A wire network of seven cells at flux 1/8 per square

· 1 2 3
4 4 5 5
6 7 · ·

Equal digits mark the unit squares of one cell, and thin wires follow the cells' outlines. With f = 1/8 flux quanta per square, bound the lowest eigenvalue λ of (−i d/ds − a)², where a is the vector potential along a wire and junctions are Kirchhoff. In a superconductor, λ sets the Little–Parks shift of Tc.

Bounds are rounded outwards (lower ones down, upper ones up). Percentages come from the printed bounds.

From the picture's lower left corner, the junctions are at A(2, 3), B(3, 3), C(1, 2), D(2, 2), E(3, 2), F(4, 2), G(0, 1), H(1, 1), I(2, 1), J(1, 0). A ring of length P whose flux is δ from an integer costs at least (2πδ/P)². Share out each wire's kinetic energy among rings:

cells enclosed | wires | P | flux | level | share | share×level ≥
3 | BE BF EF | 4 | 1/8 | π²/256 | 1/5 | 0.0077
6 | GH GJ HJ | 4 | 1/8 | π²/256 | 3/10 | 0.0115
7 | HI HJ IJ | 4 | 1/8 | π²/256 | 3/10 | 0.0115
1, 2 | AB AC BE CD DE | 6 | 1/4 | π²/144 | 3/10 | 0.0205
2, 3 | AB AD BF DE EF | 6 | 1/4 | π²/144 | 1/5 | 0.0137
3, 5 | BE BF DE DI FI | 8 | 3/8 | 9π²/1024 | 1/5 | 0.0173
4, 5 | CD CG DE EF FI GH HI | 10 | 1/2 | π²/100 | 1/10 | 0.0098
6, 7 | GH GJ HI IJ | 6 | 1/4 | π²/144 | 3/10 | 0.0205
1, 2, 3 | AB AC BF CD DE EF | 8 | 3/8 | 9π²/1024 | 1/10 | 0.0086
1, 2, 5 | AB AC BE CD DI EF FI | 10 | 1/2 | π²/100 | 1/5 | 0.0197
1, 4, 6 | AC AD CG DI GJ HI HJ | 10 | 1/2 | π²/100 | 1/5 | 0.0197
1, 4, 7 | AC AD CG DI GH HJ IJ | 10 | 1/2 | π²/100 | 1/5 | 0.0197
2, 3, 5 | AB AD BF DI FI | 8 | 1/2 | π²/64 | 1/10 | 0.0154
2, 4, 5 | AB AD BE CD CG EF FI GH HI | 12 | 5/8 | π²/256 | 1/10 | 0.0038
4, 6, 7 | CD CG DI GJ IJ | 8 | 1/2 | π²/64 | 1/10 | 0.0154

No wire's shares may exceed 1 in all, and each wire collects share×level from every ring through it. The phase θ is for later.

wire | cells beside it | ℓ | θ = 2πf∫x dy | share used | cost per probability
AB | 2 | 1 | 0 | 1 | 0.0205 + 0.0137 + 0.0086 + 0.0197 + 0.0154 + 0.0038 = 0.0817
AC | 1 | 2 | −π/4 | 1 | 0.0205 + 0.0086 + 0.0197 + 0.0197 + 0.0197 = 0.0882
AD | 1, 2 | 1 | −π/2 | 4/5 | 0.0137 + 0.0197 + 0.0197 + 0.0154 + 0.0038 = 0.0723
BE | 2, 3 | 1 | −3π/4 | 1 | 0.0077 + 0.0205 + 0.0173 + 0.0197 + 0.0038 = 0.0690
BF | 3 | 2 | −π | 4/5 | 0.0077 + 0.0137 + 0.0173 + 0.0086 + 0.0154 = 0.0627
CD | 1, 4 | 1 | 0 | 9/10 | 0.0205 + 0.0098 + 0.0086 + 0.0197 + 0.0038 + 0.0154 = 0.0778
CG | 4 | 2 | 0 | 7/10 | 0.0098 + 0.0197 + 0.0197 + 0.0038 + 0.0154 = 0.0684
DE | 2, 5 | 1 | 0 | 9/10 | 0.0205 + 0.0137 + 0.0173 + 0.0098 + 0.0086 = 0.0699
DI | 4, 5 | 1 | −π/2 | 1 | 0.0173 + 0.0197 + 0.0197 + 0.0197 + 0.0154 + 0.0154 = 0.1072
EF | 3, 5 | 1 | 0 | 9/10 | 0.0077 + 0.0137 + 0.0098 + 0.0086 + 0.0197 + 0.0038 = 0.0633
FI | 5 | 3 | −π | 7/10 | 0.0173 + 0.0098 + 0.0197 + 0.0154 + 0.0038 = 0.0660
GH | 4, 6 | 1 | 0 | 1 | 0.0115 + 0.0098 + 0.0205 + 0.0197 + 0.0038 = 0.0653
GJ | 6 | 2 | 0 | 9/10 | 0.0115 + 0.0205 + 0.0197 + 0.0154 = 0.0671
HI | 4, 7 | 1 | 0 | 1 | 0.0115 + 0.0098 + 0.0205 + 0.0197 + 0.0038 = 0.0653
HJ | 6, 7 | 1 | −π/4 | 1 | 0.0115 + 0.0115 + 0.0197 + 0.0197 = 0.0624
IJ | 7 | 2 | −π/2 | 9/10 | 0.0115 + 0.0205 + 0.0197 + 0.0154 = 0.0671

The cheapest wire bounds the whole, so λ ≥ 0.0624, set by HJ. From above, London's trial state has constant modulus. If its phase winds (0, 0, 0, 0, 0, 0, 0) times around the cells, its loop currents 2πj obey Kirchhoff's equations, with lengths as resistances and winding − flux as the source:

4j₁ − j₂ − j₄ = −1/8
−j₁ + 4j₂ − j₃ − j₅ = −1/8
−j₂ + 4j₃ − j₅ = −1/8
−j₁ + 6j₄ − j₅ − j₆ − j₇ = −1/4
−j₂ − j₃ − j₄ + 6j₅ = −1/4
−j₄ + 4j₆ − j₇ = −1/8
−j₄ − j₆ + 4j₇ = −1/8

Thus j ≈ (−0.07707, −0.09046, −0.07505, −0.09284, −0.08472, −0.07261, −0.07261), and Σj×(right side) ≈ 0.09287. Times 4π², over the total length 23, this gives λ ≤ 0.1595. The windings (0, 0, 0, 1, 0, 0, 0) give the next-lowest value, 0.1953.

Solving on each wire gives an exact count. The levels below k² number Σ⌊kℓ/π⌋ plus the negative pivots of the Hermitian matrix with diagonal Σ cot kℓ and off-diagonals −Σexp(iθ)/sin kℓ.

Here every kℓ is below π, so only the pivots count.

k | pivots, A to J | count
0.3856 | 5.96, 4.77, 4.09, 5.75, 4.03, 0.643, 2.99, 5.02, 1.14, 0.0025 | 0
0.3857 | 5.95, 4.77, 4.09, 5.75, 4.02, 0.641, 2.98, 5.02, 1.13, −0.0013 | 1

The count gives 0.148687 ≤ λ ≤ 0.148765. The rings reach 42% of that upper bound, and London's exceeds it by 7.2%.

The three methods at this and other fields:

flux f | rings' bound, best shares | λ | London's bound | windings
1/20 | 0.0149 | 0.0253 to 0.0254 | 0.0256 | (0, 0, 0, 0, 0, 0, 0)
1/10 | 0.0540 | 0.0983 to 0.0984 | 0.103 | (0, 0, 0, 0, 0, 0, 0)
1/8 | 0.0671 | 0.148687 to 0.148765 | 0.160 | (0, 0, 0, 0, 0, 0, 0)
1/5 | 0.0862 | 0.220 to 0.221 | 0.253 | (0, 0, 0, 1, 0, 0, 0)
3/10 | 0.103 | 0.266 to 0.267 | 0.294 | (0, 0, 0, 1, 1, 0, 0)
2/5 | 0.0775 | 0.293 to 0.294 | 0.421 | (0, 1, 0, 1, 1, 0, 0)
1/2 | 0.111 | 0.270 to 0.271 | 0.422 | (0, 1, 0, 1, 1, 0, 1)